Two protons and three neutrons in the 0f7/2 shell with a schematic force: bounds on the lowest I = 3/2, T = 1/2 level

Two protons and three neutrons occupy one j = 7/2 orbit, a finite basis of 16 states. In MeV,
H = −3 n₀ − 2 n₁ − 3 n₄ + 2 n₅ + n₆ + 2 n₇,
where n_J counts the pairs of angular momentum J = 0, …, 7 (isospin 1 for even J, 0 for odd). Bound E, the lowest of the six levels with total spin I = 3/2 and isospin T = 1/2.

Bounds are rounded outwards (lower ones down, upper ones up), and the certificate's collected terms down. Gaps and percentages come from the printed numbers.

⟨H⟩ depends only on the mean n_J ≥ 0, so minimizing it under any conditions that every state obeys bounds E from below. There are 5·4/2 = 10 pairs, so E ≥ 10·(−3) = −30. Written as a sum over pairs, T² fixes Y = n₀ + n₂ + n₄ + n₆ at T(T + 1)/2 + 3·5·3/8 = 6. Likewise I² fixes X = 2 n₁ + 6 n₂ + 12 n₃ + 20 n₄ + 30 n₅ + 42 n₆ + 56 n₇ at I(I + 1) + 5·3·j(j + 1) = 15/4 + 945/4 = 240. These sum rules give −17.71, at n₁ = 52/27, n₄ = 6 and n₇ = 56/27.

The square of the rank-k multipole operator (k = 2, …, 7) can't be negative. Recoupled into pairs, it is G_k = 5 + 2 Σ R_k(J) n_J ≥ 0, with R_k(J) = −8(−1)^J{7/2 7/2 J; 7/2 7/2 k} (a 6j symbol). The isovector one (k ≥ 1) is G′_k = 15 + 2 (Σ_(J even) − 3 Σ_(J odd)) R_k(J) n_J ≥ 0. The SO(5) quasi-spin Casimir gives n₀ = [(5 − v)(17 − v)/4 + t(t + 1) − 3/4]/8 at seniority v and reduced isospin t. State counting allows (v, t) = (3, 3/2), (3, 1/2) and (5, 1/2), with n₀ = 5/4, 7/8 and 0, so n₀ ≤ 5/4.

Of these 14 inequalities the minimum violates three. Each step imposes the violated one that raises the bound most. Bounds come from the unrounded minima.
1. G′₂ = 15 + (210 n₀ − 510 n₁ + 98 n₂ − 30 n₃ − 70 n₄ + 330 n₅ − 70 n₆ − 294 n₇)/105 is −4.16 there. Imposing G′₂ ≥ 0 gives E ≥ −16.55, at n₁ ≈ 1.64, n₄ = 6, n₅ ≈ 0.600 and n₇ ≈ 1.76. In its place, G₅ (which was −0.47) would give −16.75 and G₆ (which was −0.27) would give −17.57.
2. G₅ = 5 − (6006 n₀ + 286 n₁ − 3146 n₂ + 78 n₃ + 2678 n₄ − 2178 n₅ + 742 n₆ − 98 n₇)/3003 is −0.014 there. Imposing G₅ ≥ 0 gives E ≥ −16.53, at n₁ ≈ 1.64, n₂ ≈ 0.00784, n₄ ≈ 5.99, n₅ ≈ 0.598 and n₇ ≈ 1.77.
Now all 14 hold. For a certificate, subtract the conditions with rounded multipliers, collect terms, and give all 10 pairs the lowest coefficient:
H ≥ H − 0.0625 G′₂ − 1.98 G₅ + 0.892 (Y − 6) − 0.067 (X − 240)
≥ −0.1095 + 1.7270 n₀ − 1.6419 n₁ − 1.6427 n₂ − 0.7348 n₃ − 1.6407 n₄ − 1.6425 n₅ − 0.3912 n₆ − 1.6417 n₇
≥ −0.1095 − 10·1.6427 ≥ −16.54. The unrounded certificate, which isn't printed, proves the stronger −16.53.
Leaving out one group at a time, the linear program falls to −16.58 without the G′_k and to −16.55 without the odd-rank G_k, and can spare seniority or the even-rank G_k.

Trial states in this sector bound E from above. One of greatest G₂, with n_J ≈ 0.73, 0.78, 2.29, 0.56, 1.60, 0.81, 1.38, 1.85, gives E ≤ −1.86. The best I = 3/2, T = 1/2 vector in 128 determinants (80 ms), with n_J ≈ 0.43, 1.04, 0.61, 0.37, 3.71, 1.62, 1.25, 0.98, gives E ≤ −8.07. The best vector's excess of 8.47 MeV over −16.54 comes from the certificate's terms (multiplier times value in the unrounded state), led by 1.98·2.25 for G₅ (53%), 1.2515·1.25 for n₆ (18%), 3.3697·0.435 for n₀ (17%), 0.0625·10.3 for G′₂ (8%) and 0.9079·0.365 for n₃ (4%).

For O of the form a†a†a† (T1) or a†a†a (T2), the three-body terms of O†O + OO† ≥ 0 cancel, which leaves 37 matrix conditions on the n_J, of size ≤ 8. Step 2 violates ten, above all T2 at rank 7/2 and isospin 1/2. That one implies −56 n₀ − 50 n₁ + 111 n₂ + 14 n₃ − 26 n₄ + 114 n₅ + 18 n₆ + 9 n₇ ≥ 0, where step 2 has −153, and this cut alone gives −14.34. With all 37, a minimum (uncertified) has n_J ≈ 0.00, 0.78, 0.58, 0.61, 5.42, 1.03, 0.00, 1.58.
conditions | E ≥ | gap | time
sum rules | −17.71 | 101% | <1 ms
linear program | −16.53 | 89% | 3 ms
+ T1 | −16.53 | 89% | 30 ms
+ T2 | −12.63 | 48% | 60 ms
Gaps to the upper bound are shares of the 9.54 MeV of binding below 1.47, the mean energy of all T = 1/2 states. So −12.63 ≤ E ≤ −8.07 MeV, with the lower bound from the T2 row, whose own certificate isn't printed.

For 5 nucleons and I = 3/2, each isospin has its own value of Y, and so its own two lower bounds and upper bound:
T | levels | linear program | + T1, T2 | E ≤
1/2 | 6 | −16.53 | −12.63 | −8.07
3/2 | 4 | −17.34 | −13.35 | −8.24
5/2 | 1 | −15.04 | −13.13 | −11.32
The best trial state has T = 5/2, but these figures don't exclude T = 1/2 or 3/2 as the lowest.